Infinite repulsion and resonating singlets on a graph of seven sites and nine bonds

N electrons, at most one to a site, have the one-particle Hamiltonian T for each spin. Enclose the lowest eigenvalue E₀ for
  (a) T = (−c₁†c₂ − c₁†c₃ − c₂†c₃ − c₃†c₄ − c₃†c₅ − c₄†c₅ − c₅†c₆ − c₅†c₇ − c₆†c₇ + h.c.) − 2c₃†c₃ − 2c₅†c₅; N = 6
  (b) T = (−2c₁†c₂ − c₁†c₃ − 2c₂†c₃ − c₃†c₄ − 2c₃†c₅ − 2c₄†c₅ − 2c₅†c₆ − 2c₅†c₇ − c₆†c₇ + h.c.) − 6c₂†c₂ − c₃†c₃ − 13c₅†c₅; N = 6
  (c) T = (−c₁†c₂ − c₁†c₃ − c₂†c₃ − c₃†c₄ − c₃†c₅ − c₄†c₅ − c₅†c₆ − c₅†c₇ − c₆†c₇ + h.c.) − 2c₃†c₃ + c₄†c₄ − 2c₅†c₅ + c₆†c₆ − c₇†c₇; N = 6
  (d) T = (−4c₁†c₂ + 2c₁†c₃ + 2c₂†c₃ − c₃†c₄ − 2c₃†c₅ − 2c₄†c₅ + c₅†c₆ − c₅†c₇ + c₆†c₇ + h.c.) − 6c₁†c₁ − 5c₂†c₂ − 2c₃†c₃ − 8c₅†c₅; N = 6

Bounds are rounded outwards (lower ones down, upper ones up). Percentages come from the rounded numbers as printed.

(a) Let P remove double occupancy, so that the Hamiltonian is H = PTP, summed over spins. For b = Σ vᵢcᵢ, the positive operator bPb†, summed over spins, acts as 2Σ vᵢ²(1 − nᵢ) minus the cross terms of b†b (Brandt and Giesekus). With b = c₁ + c₂ + c₃, c₃ + c₄ + c₅, c₅ + c₆ + c₇, the vᵢ² add to (1, 1, 2, 1, 2, 1, 1), and
  H = Σ bPb† − 18 + 2n₁ + 2n₂ + 2n₃ + 2n₄ + 2n₅ + 2n₆ + 2n₇.
Filling the six sites with the smallest coefficients gives E₀ ≥ −18 + 12 = −6.

Apply every b† of both spins to the vacuum, and then P. Each Pb† annihilates the result, since Pb†P = Pb† and b†² = 0. Up to a common factor, each b†↑b†↓ places one singlet (i,j) = (c†ᵢ↑c†ⱼ↓ + c†ⱼ↑c†ᵢ↓)/√2 with amplitude vᵢvⱼ. Two coverings of the same sites form loops together, and overlap by (−½)^(N/2 − loops). Each row collects the coverings with the same empty sites:
empty sites | state | squared norm
1 | (2,3)(4,5)(6,7) | 1
2 | (1,3)(4,5)(6,7) | 1
3 | (1,2)(4,5)(6,7) | 1
4 | (1,2)(3,5)(6,7) | 1
5 | (1,2)(3,4)(6,7) | 1
6 | (1,2)(3,4)(5,7) | 1
7 | (1,2)(3,4)(5,6) | 1
This state is not zero, the squares vanish on it, and it leaves only the costliest sites empty. The bounds meet, so E₀ = −6.

(b) With b = c₁ + 2c₂ + c₃, c₃ + c₄ + 2c₅, 2c₅ + c₆ + c₇, the vᵢ² add to (1, 4, 2, 1, 8, 1, 1), and
  H = Σ bPb† − 36 + 2n₁ + 2n₂ + 3n₃ + 2n₄ + 3n₅ + 2n₆ + 2n₇.
Filling the six sites with the smallest coefficients gives E₀ ≥ −36 + 13 = −23.

The projected product has the parts
empty sites | state | squared norm
1 | 4(2,3)(4,5)(6,7) | 16
2 | 2(1,3)(4,5)(6,7) | 4
3 | 4(1,2)(4,5)(6,7) | 16
4 | 4(1,2)(3,5)(6,7) | 16
5 | 2(1,2)(3,4)(6,7) | 4
6 | 4(1,2)(3,4)(5,7) | 16
7 | 4(1,2)(3,4)(5,6) | 16
The squares vanish on this state. Its energy is the rest of H with every nᵢ = 1, less the empty sites' coefficients averaged by these norms: ⟨H⟩ = −20 − (68·2 + 20·3)/88 = −489/22 ≤ −22.2272.

Hence −23 ≤ E₀ ≤ −22.2272, a gap of 35% of the trial energy's depth below the best single configuration (at −20). Numerically (uncertified) E₀ ≈ −22.2810, so the lower bound has 93% of the slack.

(c) With b = c₁ + c₂ + c₃, c₃ + c₄ + c₅, c₅ + c₆ + c₇, the vᵢ² add to (1, 1, 2, 1, 2, 1, 1), and
  H = Σ bPb† − 18 + 2n₁ + 2n₂ + 2n₃ + 3n₄ + 2n₅ + 3n₆ + n₇.
Filling the six sites with the smallest coefficients gives E₀ ≥ −18 + 12 = −6.

The projected product has the parts
empty sites | state | squared norm
1 | (2,3)(4,5)(6,7) | 1
2 | (1,3)(4,5)(6,7) | 1
3 | (1,2)(4,5)(6,7) | 1
4 | (1,2)(3,5)(6,7) | 1
5 | (1,2)(3,4)(6,7) | 1
6 | (1,2)(3,4)(5,7) | 1
7 | (1,2)(3,4)(5,6) | 1
So ⟨H⟩ = −3 − (4·2 + 2·3 + 1)/7 = −36/7 ≤ −5.1428.

Hence −6 ≤ E₀ ≤ −5.1428, a gap of 75% of the trial energy's depth below the best single configuration (at −4). Numerically E₀ ≈ −5.3067, so the lower bound has 81% of the slack.

(d) With b = 2c₁ + 2c₂ − c₃, c₃ + c₄ + 2c₅, c₅ − c₆ + c₇, the vᵢ² add to (4, 4, 2, 1, 5, 1, 1), and
  H = Σ bPb† − 36 + 2n₁ + 3n₂ + 2n₃ + 2n₄ + 2n₅ + 2n₆ + 2n₇.
Filling the six sites with the smallest coefficients gives E₀ ≥ −36 + 12 = −24.

The projected product has the parts
empty sites | state | squared norm
1 | 4(2,3)(4,5)(6,7) | 16
2 | 4(1,3)(4,5)(6,7) | 16
3 | −8(1,2)(4,5)(6,7) | 64
4 | −8(1,2)(3,5)(6,7) | 64
5 | −4(1,2)(3,4)(6,7) | 16
6 | 4(1,2)(3,4)(5,7) | 16
7 | −4(1,2)(3,4)(5,6) | 16
So ⟨H⟩ = −21 − (192·2 + 16·3)/208 = −300/13 ≤ −23.0769.

Hence −24 ≤ E₀ ≤ −23.0769, a gap of 44% of the trial energy's depth below the best single configuration (at −21). Numerically E₀ ≈ −23.0930, so the lower bound has 98% of the slack.